Bounds on the magnetization of the t–J model on a chain with four-rings and five sites per cell at n = 4/5

Spin-½ electrons move on an infinite one-dimensional lattice with sites A, B, C, D and E in each cell, and the operators c are projected so that no site is doubly occupied. Each cell's bonds, with the far end's cell offset in brackets, are of four types:
  α: A–C
  β: A–D, D–A(1)
  γ: B–D, D–E
  δ: C–E, B–C(1)
Coordination numbers are 3 for A and C, 2 for B and E, and 4 for D.

  H = Σ_bonds [−t T_ij + J(S_i·S_j − (1/4) n_i n_j)],

with T_ij = Σ_σ (c†_iσ c_jσ + h.c.), n_i = n_i↑ + n_i↓ and S_i the spin at i. Here t = 1 and J = 0.4. There are n = 4/5 electrons per site, or 4 per cell. Let m be twice the total Sᶻ per site, and e(m) the lowest energy per site at that m. How large can m be in a ground state, with and without a field term −b m?

Bounds are rounded outwards (lower ones down, upper ones up), and the lines' intercepts down. Percentages come from the printed numbers, and the percentage of saturation is rounded up.

Lower bounds come from Anderson's argument. In a symmetry-averaged state equivalent terms have equal means, so one cell of H − μ Σ n_i − 2bSᶻ has the same mean as any cluster operator h with the same total coefficient for each type of term. That mean is at least the lowest level of h over all particle numbers. The equivalent sites are B ~ E. The coefficients are optimized on the sites B0 D0 A1 C1 E1, and then on A0 B0 C0 D0 E0 A1 C1 D1 E1, there with T_ij and S_i·S_j allowed on further pairs, in 7 s a point. Sites are named by position, so B1 is site B of cell 1. Upper bounds are from matrix-product states of bond dimension up to 56. The gap between the two is given relative to the energy 0.5456 that the lowest trial state gains over uncorrelated sites, filled at random. These have energy −0.0896.

At m = 1/5, with sites numbered from 1 as listed, the coefficients on five sites, at μ = 1.5 and b = 0.06, round to
  h = −T_34 − 2 T_23 − 2 T_12 − 1.46 T_14 − 0.54 T_45 + 0.4 S_3·S_4 + 0.8 S_2·S_3 + 0.8 S_1·S_2 + 0.52 S_1·S_4 + 0.28 S_4·S_5 − 0.1 n_3 n_4 − 0.2 n_2 n_3 − 0.2 n_1 n_2 − 0.84 n_1 n_4 + 0.64 n_4 n_5 − 1.5 n_3 − 2.24 n_1 − 0.76 n_5 − 1.5 n_4 − 1.5 n_2 − 0.12 Sᶻ_3 − 0.15 Sᶻ_1 − 0.09 Sᶻ_5 − 0.12 Sᶻ_4 − 0.12 Sᶻ_2.
With 0, 1, 2, … electrons the lowest levels are about 0.00, −5.13, −8.46, −9.601, −9.614, −9.54. The proved minimum gives e ≥ [−9.6136 + 1.5 × 4 + 0.06]/5 ≥ −0.7108. A separate certificate, not shown, has less rounded coefficients, and its own minimum over all particle numbers gives −0.7101.

At m = 2/3, the coefficients on five sites, at μ = 1.53 and b = 0.26, round to
  h = −T_34 − 2 T_23 − 2 T_12 − 1.15 T_14 − 0.85 T_45 + 0.4 S_3·S_4 + 0.8 S_2·S_3 + 0.8 S_1·S_2 + 0.76 S_1·S_4 + 0.04 S_4·S_5 − 0.1 n_3 n_4 − 0.2 n_2 n_3 − 0.2 n_1 n_2 − 0.81 n_1 n_4 + 0.61 n_4 n_5 − 1.53 n_3 − 2.24 n_1 − 0.82 n_5 − 1.53 n_4 − 1.53 n_2 − 0.52 Sᶻ_3 − 0.9 Sᶻ_1 − 0.14 Sᶻ_5 − 0.52 Sᶻ_4 − 0.52 Sᶻ_2.
The levels are about 0.00, −5.30, −8.41, −10.10, −10.153, −9.86. The proved minimum gives e ≥ [−10.1527 + 1.53 × 4 + 0.26 × 10/3]/5 ≥ −0.6333. A separate certificate with less rounded coefficients gives −0.6318.

The table's other lower bounds, including all those on 9 sites, come from separate certificates that are not shown. Unless stated otherwise, what follows uses the better lower bound in each row. Full polarization is m = 4/5. Each certificate holds at every m, as a line of slope b below e(m).
m | lower bound, 5 sites | lower bound, 9 sites | upper bound | gap | the better bound's line
0 | −0.7217 | −0.6492 | −0.6352 | 2.6% | −0.6492
1/5 | −0.7101 | −0.6431 | −0.6246 | 3.4% | −0.6583 + 0.076m
2/5 | −0.6934 | −0.6144 | −0.6004 | 2.6% | −0.692 + 0.194m
8/15 | −0.6647 | −0.5845 | −0.5673 | 3.2% | −0.7184 + 0.251m
3/5 | −0.6488 | −0.5674 | −0.5492 | 3.3% | −0.7276 + 0.267m
2/3 | −0.6318 | −0.5489 | −0.5307 | 3.3% | −0.7409 + 0.288m
4/5 | −0.5924 | −0.5049 | −0.4902 | 2.7% | –
At full polarization any large enough b will do, so no line is listed.

Without a field, no line may lie above a trial energy at the ground state's m. Here the state with m = 0 reaches −0.6352, so m ≤ (−0.6352 + 0.6920)/0.194 ≤ 0.30. That is 38% of saturation at most. By convexity and spin reversal e(0) is the minimum, so full polarization costs at least −0.5049 + 0.6352 = 0.1303 and at most −0.4902 + 0.6492 = 0.159 per site. To beat the state with m = 2/5, saturation needs b ≥ (−0.5049 + 0.6004)/0.4 ≥ 0.238.

In a field, m minimizes e − bm. A line a + sm and a trial value Φ of e − bm then require a + (s − b)m ≤ Φ.
  At b = 0.06 the state with m = 1/5 reaches −0.6366, so m ≤ (−0.6366 + 0.6920)/(0.194 − 0.06) ≤ 0.42.
  At b = 0.12 the state with m = 1/5 reaches −0.6486, so m ≤ (−0.6486 + 0.7184)/(0.251 − 0.12) ≤ 0.54.
  At b = 0.18 the state with m = 2/5 reaches −0.6724, so m ≥ (−0.6724 + 0.6583)/(0.076 − 0.18) ≥ 0.13 and m ≤ (−0.6724 + 0.7409)/(0.288 − 0.18) ≤ 0.64.
  At b = 0.24 the state with m = 2/5 reaches −0.6964, so m ≥ (−0.6964 + 0.6583)/(0.076 − 0.24) ≥ 0.23.

Convexity also brackets the field that holds a given m between chords (lower limits under 0.01 are left out):
  m = 1/5: b ≤ (−0.6004 + 0.6431)/0.2 ≤ 0.22
  m = 2/5: b ≥ (−0.6144 + 0.6352)/0.4 ≥ 0.05 and b ≤ (−0.4902 + 0.6144)/0.4 ≤ 0.32
  m = 8/15: b ≥ (−0.5845 + 0.6246)/(1/3) ≥ 0.12 and b ≤ (−0.4902 + 0.5845)/(4/15) ≤ 0.36
  m = 3/5: b ≥ (−0.5674 + 0.6004)/0.2 ≥ 0.16 and b ≤ (−0.4902 + 0.5674)/0.2 ≤ 0.39
  m = 2/3: b ≥ (−0.5489 + 0.6004)/(4/15) ≥ 0.19 and b ≤ (−0.4902 + 0.5489)/(2/15) ≤ 0.45